A renormalized lower bound for a spin-½ chain with XXX, XZ and ZZ terms

Each site n ∈ ℤ has a spin ½, with Pauli matrices Xₙ, Yₙ, Zₙ, and

H = Σₙ [−XₙXₙ₊₁Xₙ₊₂ − XₙZₙ₊₁ + ZₙZₙ₊₁].

Bound the ground-state energy per site, e, by consistent marginals that a matrix-product tensor compresses.

Bounds are rounded outwards (lower ones down, upper ones up). Gaps come from the printed numbers.

Take the matrix-product state with A(↑) = [[7, −3], [3, −3]] and A(↓) = [[6, 4], [−4, −1]]. On the entries 11, 12, 22 of a symmetric M, its transfer map M → ΣAMAᵀ is [[85, 6, 25], [−3, −52, 5], [25, −10, 10]], with leading eigenvalue 92.54. Contracting with the left and right fixed points [[0.767, 0.008], [0.008, 0.233]] and [[0.767, −0.008], [−0.008, 0.233]] (shown rounded) gives ⟨XₙXₙ₊₁Xₙ₊₂⟩ = 0.6334, ⟨XₙZₙ₊₁⟩ = 0.2401 and ⟨ZₙZₙ₊₁⟩ = −0.4973, so e ≤ −1.370. Bond dimension χ = 48 gives e ≤ −1.435. The best product state found has −1.212, which puts the correlation energy at about 0.223. Gaps to −1.435, in brackets below, are fractions of that.

Minimizing the energy over density matrices of a window whose left and right marginals agree gives e ≥ −2.100 on 3 sites (298%), −1.558 on 4 (55%), −1.554 on 5 (53%), −1.554 on 6 (53%) and −1.476 on 7 (18%), the last in 3 s.

Beyond six sites, keep only ω = (1⊗W⊗1)ρ(1⊗W⊗1)ᵀ, of side 4χ², where W sends the inner spins to the product of their matrices: ↑↑ → [[40, −12], [12, 0]], ↑↓ → [[54, 31], [30, 15]], ↓↑ → [[54, −30], [−31, 15]], ↓↓ → [[20, 20], [−20, −15]], and so on. If R and L multiply in one more spin's matrix on the right and on the left, the next length's ω′ ⪰ 0 has tr_right ω′ = (1⊗R)ω(1⊗R)ᵀ and tr_left ω′ = (L⊗1)ω(L⊗1)ᵀ. The true state meets all these conditions whatever the tensor, so each entry below is a lower bound on e. A column ends when it stalls, closes the gap or grows costly.

sites | side of ρ | the tensor above | a χ = 3 tensor with energy −1.381 | a χ = 4 tensor with energy −1.396
8 | 256 | −1.491 (25%), 0.3 s | −1.481 (21%), 0.8 s | −1.471 (16%), 3 s
12 | 4096 | −1.485 (22%), 0.5 s | −1.474 (17%), 2 s | −1.461 (12%), 14 s
16 | 65536 | −1.483 (22%), 0.7 s | −1.472 (17%), 3 s | −1.452 (7.6%), 24 s
24 | 2²⁴ | −1.483 (22%), 1 s | −1.471 (16%), 5 s | −1.450 (6.7%), 41 s
32 | 2³² | not run | −1.471 (16%), 6 s | not run

Compression leaves a gap of 0.015 at best in this table, 2.7 times smaller than the 0.041 of seven full sites. A random χ = 2 tensor gives −1.552 (52%) on 12 sites. Altogether −1.450 ≤ e ≤ −1.435. The lower bound comes from the table's entry for 24 sites and χ = 4, and the upper from the state with χ = 48, by separate certificates that are not printed.

uncertified mean | optimum on 24 sites, χ = 4 | a trial state of large χ
XₙXₙ₊₁Xₙ₊₂ | 0.5466 | 0.5238
XₙZₙ₊₁ | 0.2962 | 0.3047
ZₙZₙ₊₁ | −0.6072 | −0.6069